A ferromagnet with one antiferromagnetic bond on a graph of six sites and nine bonds

For spins ½, Dᵢⱼ = 1/4 − Sᵢ·Sⱼ projects a pair on its singlet. Up to which K is the polarized state, of energy 0, a ground state?
  (a) H = D₁₂ + D₁₃ + D₁₄ + D₂₄ + D₂₅ + D₃₅ + D₄₅ + D₅₆ − K·D₃₆
  (b) H = D₁₂ + 3D₁₃ + D₁₄ + 2D₂₄ + 3D₂₅ + D₃₅ + 2D₃₆ + 3D₄₅ − K·D₅₆
  (c) H = D₁₂ + 4D₁₃ + D₁₄ + 2D₂₄ + 2D₂₅ + 2D₃₅ + D₃₆ + 2D₄₅ − K·D₅₆
  (d) H = D₁₂ + D₁₃ + D₁₄ + 4D₂₄ + D₂₅ + D₃₅ + D₃₆ + D₄₅ − K·D₅₆

Bounds are rounded outwards (lower ones down, upper ones up).

(a) By the octopus inequality of Caputo, Liggett and Richthammer, a star of positive couplings obeys Σᵢ JᵢDₖᵢ ≥ Σ JᵢJⱼDᵢⱼ/ΣJ, summed over the pairs of its ends, just as a star of conductances equals a mesh. Remove sites 1, 2, 4 and 5 in turn:
  D₁₂ + D₁₃ + D₁₄ ≥ (1/3)D₂₃ + (1/3)D₂₄ + (1/3)D₃₄, making (4/3)D₂₄
  (1/3)D₂₃ + (4/3)D₂₄ + D₂₅ ≥ (1/6)D₃₄ + (1/8)D₃₅ + (1/2)D₄₅, making (1/2)D₃₄, (9/8)D₃₅ and (3/2)D₄₅
  (1/2)D₃₄ + (3/2)D₄₅ ≥ (3/8)D₃₅, making (3/2)D₃₅
  (3/2)D₃₅ + D₅₆ ≥ (3/5)D₃₆
So H ≥ (3/5 − K)D₃₆, whatever the number of flipped spins.

One flipped spin with amplitudes cᵢ has 2⟨ψ|Dᵢⱼ|ψ⟩ = (cᵢ − cⱼ)². Take the network's voltages, in reverse order: c₃ = 10, c₆ = 0,
  c₅ = (3c₃ + 2c₆)/5 = 6
  c₄ = (3c₅ + c₃)/4 = 7
  c₂ = (4c₄ + 3c₅ + c₃)/8 = 7
  c₁ = (c₂ + c₃ + c₄)/3 = 8
Then 2⟨ψ|H|ψ⟩ = 1² + 2² + 1² + 1² + 4² + 1² + 6² − 10²K = 60 − 100K. The threshold is exactly K = 3/5 = 0.6.

Subtracting the mean of c leaves this unchanged, and makes the squared norm 298 − 38²/6 = 172/3. At K = 1, then, the ground-state energy is at least 3/5 − 1 = −2/5 = −0.4 and at most (60 − 100)/(2·(172/3)) = −15/43 ≤ −0.3488. Numerically (uncertified) it is −0.362.

(b) Remove sites 1, 2, 4 and 3 in turn:
  D₁₂ + 3D₁₃ + D₁₄ ≥ (3/5)D₂₃ + (1/5)D₂₄ + (3/5)D₃₄, making (11/5)D₂₄
  (3/5)D₂₃ + (11/5)D₂₄ + 3D₂₅ ≥ (33/145)D₃₄ + (9/29)D₃₅ + (33/29)D₄₅, making (24/29)D₃₄, (38/29)D₃₅ and (120/29)D₄₅
  (24/29)D₃₄ + (120/29)D₄₅ ≥ (20/29)D₃₅, making 2D₃₅
  2D₃₅ + 2D₃₆ ≥ D₅₆
So H ≥ (1 − K)D₅₆.

The voltages are c₅ = 12, c₆ = 0,
  c₃ = (c₅ + c₆)/2 = 6
  c₄ = (5c₅ + c₃)/6 = 11
  c₂ = (11c₄ + 15c₅ + 3c₃)/29 = 11
  c₁ = (c₂ + 3c₃ + c₄)/5 = 8
Then 2⟨ψ|H|ψ⟩ = 3² + 3·2² + 3² + 3·1² + 6² + 2·6² + 3·1² − 12²K = 144 − 144K. The threshold is exactly K = 1.

The squared norm becomes 486 − 48²/6 = 102. At K = 2, then, the ground-state energy is at least 1 − 2 = −1 and at most (144 − 288)/(2·102) = −12/17 ≤ −0.7058. Numerically it is −0.752.

(c) Remove sites 1, 2, 4 and 3 in turn:
  D₁₂ + 4D₁₃ + D₁₄ ≥ (2/3)D₂₃ + (1/6)D₂₄ + (2/3)D₃₄, making (13/6)D₂₄
  (2/3)D₂₃ + (13/6)D₂₄ + 2D₂₅ ≥ (26/87)D₃₄ + (8/29)D₃₅ + (26/29)D₄₅, making (28/29)D₃₄, (66/29)D₃₅ and (84/29)D₄₅
  (28/29)D₃₄ + (84/29)D₄₅ ≥ (21/29)D₃₅, making 3D₃₅
  3D₃₅ + D₃₆ ≥ (3/4)D₅₆
So H ≥ (3/4 − K)D₅₆.

The voltages are c₅ = 16, c₆ = 0,
  c₃ = (3c₅ + c₆)/4 = 12
  c₄ = (3c₅ + c₃)/4 = 15
  c₂ = (13c₄ + 12c₅ + 4c₃)/29 = 15
  c₁ = (c₂ + 4c₃ + c₄)/6 = 13
Then 2⟨ψ|H|ψ⟩ = 2² + 4·1² + 2² + 2·1² + 2·4² + 12² + 2·1² − 16²K = 192 − 256K. The threshold is exactly K = 3/4 = 0.75.

The squared norm becomes 1019 − 71²/6 = 1073/6. At K = 1, then, the ground-state energy is at least 3/4 − 1 = −1/4 = −0.25 and at most (192 − 256)/(2·(1073/6)) = −192/1073 ≤ −0.1789. Numerically it is −0.183.

(d) Remove sites 1, 2, 4 and 3 in turn:
  D₁₂ + D₁₃ + D₁₄ ≥ (1/3)D₂₃ + (1/3)D₂₄ + (1/3)D₃₄, making (13/3)D₂₄
  (1/3)D₂₃ + (13/3)D₂₄ + D₂₅ ≥ (13/51)D₃₄ + (1/17)D₃₅ + (13/17)D₄₅, making (10/17)D₃₄, (18/17)D₃₅ and (30/17)D₄₅
  (10/17)D₃₄ + (30/17)D₄₅ ≥ (15/34)D₃₅, making (3/2)D₃₅
  (3/2)D₃₅ + D₃₆ ≥ (3/5)D₅₆
So H ≥ (3/5 − K)D₅₆.

The voltages are c₅ = 10, c₆ = 0,
  c₃ = (3c₅ + 2c₆)/5 = 6
  c₄ = (3c₅ + c₃)/4 = 9
  c₂ = (13c₄ + 3c₅ + c₃)/17 = 9
  c₁ = (c₂ + c₃ + c₄)/3 = 8
Then 2⟨ψ|H|ψ⟩ = 1² + 2² + 1² + 1² + 4² + 6² + 1² − 10²K = 60 − 100K. The threshold is exactly K = 3/5 = 0.6.

The squared norm becomes 362 − 42²/6 = 68. At K = 1, then, the ground-state energy is at least 3/5 − 1 = −2/5 = −0.4 and at most (60 − 100)/(2·68) = −5/17 ≤ −0.2941. Numerically it is −0.313.